Is there a gap in a qutrit chain with the moves 01 ↔ 10 and 02 ↔ 21?

Each site of an infinite chain has the states |0⟩, |1⟩, |2⟩, and H = Σhᵢ, where hᵢ acts on 2 consecutive sites as P₁ + P₂ + P₃, with orthogonal projectors on
P₁: |01⟩ + |10⟩
P₂: 2|02⟩ − 3|21⟩
P₃: the span of |11⟩, |12⟩, |22⟩
Bound Δ, the infimum of the positive spectrum over all finite defects and domain walls between zero-energy states.

Lower bounds on the levels εₘ are rounded down.

The moves conserve the count N(2). Up to period 3, the repeating pattern on which no term acts is 0.

On 3 sites, h₁+h₂ splits the strings on which it acts into connected classes:
001 010 100: [[1,1,0], [1,2,1], [0,1,1]]/2, eigenvalues 0, 1/2, 3/2
002 021 211: [[4,−6,0], [−6,13,−6], [0,−6,22]]/13, characteristic polynomial (x − 1)(169x² − 338x + 16), eigenvalues (13 − 3√17)/13, 1, (13 + 3√17)/13
011 101 110: [[3,1,0], [1,2,1], [0,1,3]]/2, eigenvalues 1/2, 3/2, 2
012 102 121: [[39,13,0], [13,21,−12], [0,−12,44]]/26, characteristic polynomial (x − 2)(26x² − 52x + 17), eigenvalues (26 − 3√26)/26, (26 + 3√26)/26, 2
020 201 210: [[8,0,−12], [0,13,13], [−12,13,31]]/26, characteristic polynomial x(26x² − 52x + 17), eigenvalues 0, (26 − 3√26)/26, (26 + 3√26)/26
022 212: [[17,−6], [−6,22]]/13, eigenvalues 1, 2
111 (and 3 more with this spectrum): 2
120 (and 1 more with this spectrum): 1
202 221: [[4,−6], [−6,22]]/13, characteristic polynomial 13x² − 26x + 4, eigenvalues (13 − 3√13)/13, (13 + 3√13)/13

Lower bounds. Let εₘ be the least nonzero level of m consecutive terms with open ends. Terms more than 1 apart commute, so their products are ≥ 0, and ‖h‖ ≤ 1. Squaring the block and adding its translates, as Knabe did, then gives Δ ≥ (mεₘ − 1)/(m − 1), which no length below makes positive. A semidefinite program also looks for a γ for which H² − γH splits into positive m-term pieces and positive distant products, so Δ ≥ γ.
m | largest matrix | εₘ ≥ | in the class of | unknowns in the program | γ | seconds
2 | 3 | 0.0485 | 002 | 5 | fails (≈ −0.38) | 0.02
3 | 6 | 0.0521 | 0002 | 36 | fails (≈ −0.0094) | 0.05
4 | 10 | 0.0522 | 00002 | 179 | none | 0.1
5 | 20 | 0.0522 | 000002 | – | not run | 0.1
6 | 35 | 0.0503 | 0020000 | – | not run | 0.2
7 | 70 | 0.0456 | 00200000 | – | not run | 0.8
8 | 126 | 0.0405 | 002000000 | – | not run | 2

Upper bounds. H maps a finite defect in such patterns only to other shapes and positions of it, and any positive level among these is at least Δ (z is the Bloch phase per step, tried at ±1). A search of hundreds of defects for low levels gave this example:
- …000 1 000… only hops, in steps of 1. On it 2H = 2 + z + z⁻¹. Its rank is 0 at z = −1 but 1 at z = 1. So a band rises continuously from zero, as about 0.50 times the squared change in wave number.

Hence Δ = 0, and no block of any length could give a positive bound.